A ground-state bootstrap for a spin-½ chain with XXZ and ZX terms

Each site n ∈ ℤ has a spin ½, with Pauli matrices Xₙ, Yₙ, Zₙ, and

H = Σₙ [−XₙXₙ₊₁Zₙ₊₂ + ZₙXₙ₊₁].

Without a trial state, bound ⟨ZₙXₙ₊₁⟩ and the energy per site, e, in every translation-invariant ground state.

Bounds are rounded outwards (lower ones down, upper ones up). Widths and percentages come from the printed bounds.

A ground state is stationary and no local operator A can lower its energy, so ⟨[H, A]⟩ = 0 and ⟨A†[H, A]⟩ ≥ 0. Here

[H, Xₙ] = 2i(YₙXₙ₊₁ − Xₙ₋₂Xₙ₋₁Yₙ),
[H, Yₙ] = 2i(Zₙ₋₁Zₙ − XₙXₙ₊₁ + Xₙ₋₂Xₙ₋₁Xₙ − Xₙ₋₁ZₙZₙ₊₁ − ZₙXₙ₊₁Zₙ₊₂),
[H, Zₙ] = 2i(−Zₙ₋₁Yₙ + Xₙ₋₁YₙZₙ₊₁ + YₙXₙ₊₁Zₙ₊₂).

A semidefinite program over locally translation-invariant density matrices on four spins gives only ⟨ZₙXₙ₊₁⟩ ≤ 0.708. Each line adds one equation, or the real part of one inequality, rescaled and with its strings translated to the origin. It was picked for its gain and brevity, from up to 12 violated ones tried at that step. Its value at the previous optimum and the program's new bound follow. Any last steps that gained almost nothing are left out.
- A = Z₂ + 2iZ₁Y₂: ⟨13Z₁X₂ − 6X₁X₂Z₃ − 4Z₁X₃Z₄⟩ ≤ −4 (was 9.19), and now ⟨ZₙXₙ₊₁⟩ ≤ 0.145.
- A = X₁ − iY₁X₂: ⟨4Z₁X₂ − 3X₁X₂Z₃ − 2X₁X₂X₄⟩ ≤ −2 (was −1.25), and now ⟨ZₙXₙ₊₁⟩ ≤ 0.140.
- A = Z₁Y₂X₃: ⟨Y₁Z₂Y₃ + Z₁Z₂Z₄⟩ = 0 (was 0.10), and now ⟨ZₙXₙ₊₁⟩ ≤ 0.134.

Starting afresh from e ≤ 1.334:
- A = Z₂ + iZ₁Y₂: ⟨4Z₁X₂ − 3X₁X₂Z₃ − 2Z₁X₃Z₄⟩ ≤ −2 (was 6.67), and now e ≤ 0.112.
- A = 3X₁Z₂ − Y₁Y₂: ⟨2Z₁X₂ − 29X₁X₂Z₃ + 6X₁X₂X₄ + 6Z₁X₃Z₄⟩ ≤ 0 (was 25.30), and now e ≤ 0.001.
- A = X₁ − iY₁X₂: ⟨4Z₁X₂ − 3X₁X₂Z₃ − 2X₁X₂X₄⟩ ≤ −2 (was 2.00), and now e ≤ −0.205.
No short condition was found that clearly improves ⟨ZₙXₙ₊₁⟩ ≥ −0.708.

The state may be averaged over complex conjugation, which settles many equations. With the remaining ones that fit the window (for single strings A within it), and the inequalities of all A on k adjacent spins, the bounds are as follows. Widths are those of e, relative to the estimate |e| ≈ 1.07687 from the trial state below.

spins | k | equations | ⟨ZₙXₙ₊₁⟩ | e | width / |e| | time
3 | 1 | 1 | −0.708 to 0.708 | −1.415 to 0.001 | 131% | 0.06 s
4 | 2 | 6 | −0.708 to 0.124 | −1.269 to −0.378 | 83% | 0.1 s
5 | 3 | 28 | −0.644 to −0.340 | −1.153 to −0.749 | 38% | 1 s
6 | 3 | 121 | −0.631 to −0.366 | −1.134 to −0.782 | 33% | 22 s

A matrix-product state of bond dimension 32 has ⟨ZₙXₙ₊₁⟩ = −0.6046 and proves e ≤ −1.07687. On five spins:

conditions | ⟨ZₙXₙ₊₁⟩
equations only | −0.645 to 0.645
equations, k = 1 | −0.645 to 0.554
equations, k = 2 | −0.645 to 0.044
equations, k = 3 | −0.644 to −0.340
e ≤ −1.07687 only | −0.660 to −0.516
equations, k = 3, e ≤ −1.07687 | −0.643 to −0.527

The interval from commutators, of width 0.304, is 2.1 times wider than the one from the trial energy, of width 0.144. On five spins positivity alone gives e ≥ −1.153, and commutators add nothing to these digits. Without a trial state, the best bounds are −0.631 ≤ ⟨ZₙXₙ₊₁⟩ ≤ −0.366 and −1.134 ≤ e ≤ −0.782. They come from the first table's row for six spins. The programs' certificates are not printed.